An acceptor in a spherical valence band without spin–orbit coupling

The Luttinger parameters are γ₁ = 1 and γ₂ = γ₃ = 0.3. With spin-1 matrices J, in effective atomic units, H = 1.1p² − 0.9(p·J)² − 1/r. Enclose E, the lowest level with total angular momentum F = 2 and odd parity, in the 3D continuum.

Bounds are rounded outwards (lower ones down, upper ones up), and each ε up to which W ≥ 0 is proved is rounded down. Gaps and percentages come from the printed numbers.

The bands' inverse masses are 0.4 and 2.2. The kinetic energy is ½p·Gp for a 9×9 matrix G, whose symmetric choice has eigenvalues −0.5 (×3), 1.3 (×5) and 4. The momenta commute, so 0.9iε_abc J_c can be added to G_ab for free, which makes them 0.4 (×8) and 5.8.

The kinetic energy is at least 0.2p², and the sector's lowest Coulomb level has n = 2, so E ≥ −1/(2·0.4·2²) ≥ −0.3125. From above, the trial function r e^(−λr) with nℓ = 2p has ⟨H⟩ = 0.56λ² − 0.5λ, and λ = 0.45 gives E ≤ −0.1116.

To prove E ≥ ε, show that H − ε has no negative eigenvalue. For a share t of the kinetic energy, write H − ε = [t(p² + λ²)/2 − 1/r] + W. The bracket is diagonal in the Sturmians, which are Coulomb functions with the common exponent λ and ⟨1/r⟩ = 1. Its entries are tλn − 1, with n = radial nodes + ℓ + 1, so only the first few are negative. W is a sum of squares ‖Xψ‖². Projecting each Xψ on a few Sturmians can only lower it, and leaves a finite matrix (Bazley–Fox).

Take t = 0.39, λ = 1.1 and ε = −0.236, so that W = ½p·(G − 0.39)p + 0.00005. Drop the last term, which is positive. Let c₁ to c₈ be ψ's coefficients on (nℓ) = 2p, 3p, 4p, 4f, 5p, 5f, 6p, 6f. The bracket is nonnegative on all others, and on these it gives
  −0.142c₁² + 0.287c₂² + 0.716c₃² + 0.716c₄² + 1.145c₅² + 1.145c₆² + 1.574c₇² + 1.574c₈².
Projected on n ≤ 5, the term in p·(G − t)p adds
  0.7887(c₁ + 0.4548c₂ − 0.1145c₃ + 1.697c₄ − 0.2023c₅ + 0.7501c₆ − 0.1071c₇ + 0.3182c₈)²
  + 0.9129(c₂ + 0.4437c₃ − 0.1170c₄ − 0.4449c₅ + 1.649c₆ − 0.2354c₇ + 0.6998c₈)²
  + 0.8450(c₃ − 0.2636c₄ + 0.005152c₅ − 0.002037c₆ − 0.5306c₇ + 1.577c₈)²
  + 0.05329(c₄ + 0.2785c₆ − 0.03539c₈)²
  + 0.01024(c₅ − 0.3954c₆ + (2√7/7)c₇ − 0.8388c₈)²
  + 0.04834(c₆ + (√2/3)c₈)²
  + 0.002750(c₇)²
  + 0.03673(c₈)².
The sum has the diagonal 0.647, 1.36, 1.75, 3.11, 1.37, 4.13, 1.88, 4.26. Eliminating c₈ down to c₁ gives the pivots 4.26, 1.69, 3.74, 1.21, 2.92, 1.06, 0.564, 0.046. With no negative pivots, E ≥ −0.236.

Now every square is projected on n ≤ N + 1. The upper bound is Rayleigh–Ritz's on n ≤ N, with its own λ, and both are checked in interval arithmetic.
N | functions | λ | t | lower | upper | gap/binding | seconds, given λ
2 | 1 | 1.1 | 0.37 | −0.226 | −0.11 | 0.53 | 0.1
3 | 2 | 1 | 0.398 | −0.222 | −0.11 | 0.51 | 0.1
4 | 4 | 1 | 0.398 | −0.21858 | −0.2149 | 0.017 | 0.1
6 | 8 | 1 | 0.398 | −0.21793 | −0.21741 | 0.0024 | 0.2
8 | 12 | 1.5 | 0.19 | −0.217781 | −0.217650 | 6.0e-4 | 0.2
11 | 18 | 1.5 | 0.19 | −0.217729 | −0.217697 | 1.5e-4 | 0.2
15 | 26 | 2 | 0.1 | −0.2177133 | −0.2177088 | 2.1e-5 | 0.2
21 | 38 | 2 | 0.1 | −0.21771038 | −0.21770997 | 1.9e-6 | 0.1
29 | 54 | 2.5 | 0.069 | −0.217710094 | −0.217710057 | 1.7e-7 | 0.2
The binding energy obeys 0.217710057 ≤ −E ≤ 0.217710094, and relative gaps use its lower end. The earlier lower bounds fall short of the best upper one by 44% (heaviest mass) and 8.4% (the worked projection).

At N = 15 and λ = 2, a small t leaves more Sturmians with tλn < 1, and a large t makes W ≥ 0 fail sooner:
t | 1/(tλ) | W ≥ 0 is proved up to ε = | lower
0.01 | 50.0 | −0.0200 | none found
0.03 | 16.7 | −0.0600 | −0.2177145
0.06 | 8.33 | −0.1200 | −0.2177139
0.1 | 5.00 | −0.2000 | −0.2177133
0.2 | 2.50 | −0.4000 | −0.401

The best Ritz function's moments (uncertified), with the first trial's in brackets, are ⟨1/r⟩ ≈ 0.435 (0.225), ⟨r⟩ ≈ 3.00 (5.56) and ⟨p²⟩ ≈ 1.01 (0.203). The weights of ℓ = 1 and 3 are 0.7573 and 0.2427.

Other levels, bounded the same way:
sector | level | lower | upper | level − E ≥ | ≤
F = 1, even | 1 | −0.87089 | −0.87086 | −0.65318 | −0.65314
F = 3, even | 1 | −0.10045 | −0.10044 | 0.11726 | 0.11728

Varying a factor on γ₂ and γ₃:
factor | binding at least | at most
0.3 | 0.12901 | 0.12902
0.6 | 0.14891 | 0.14892
0.9 | 0.19294 | 0.19295
1 | 0.21771 | 0.21772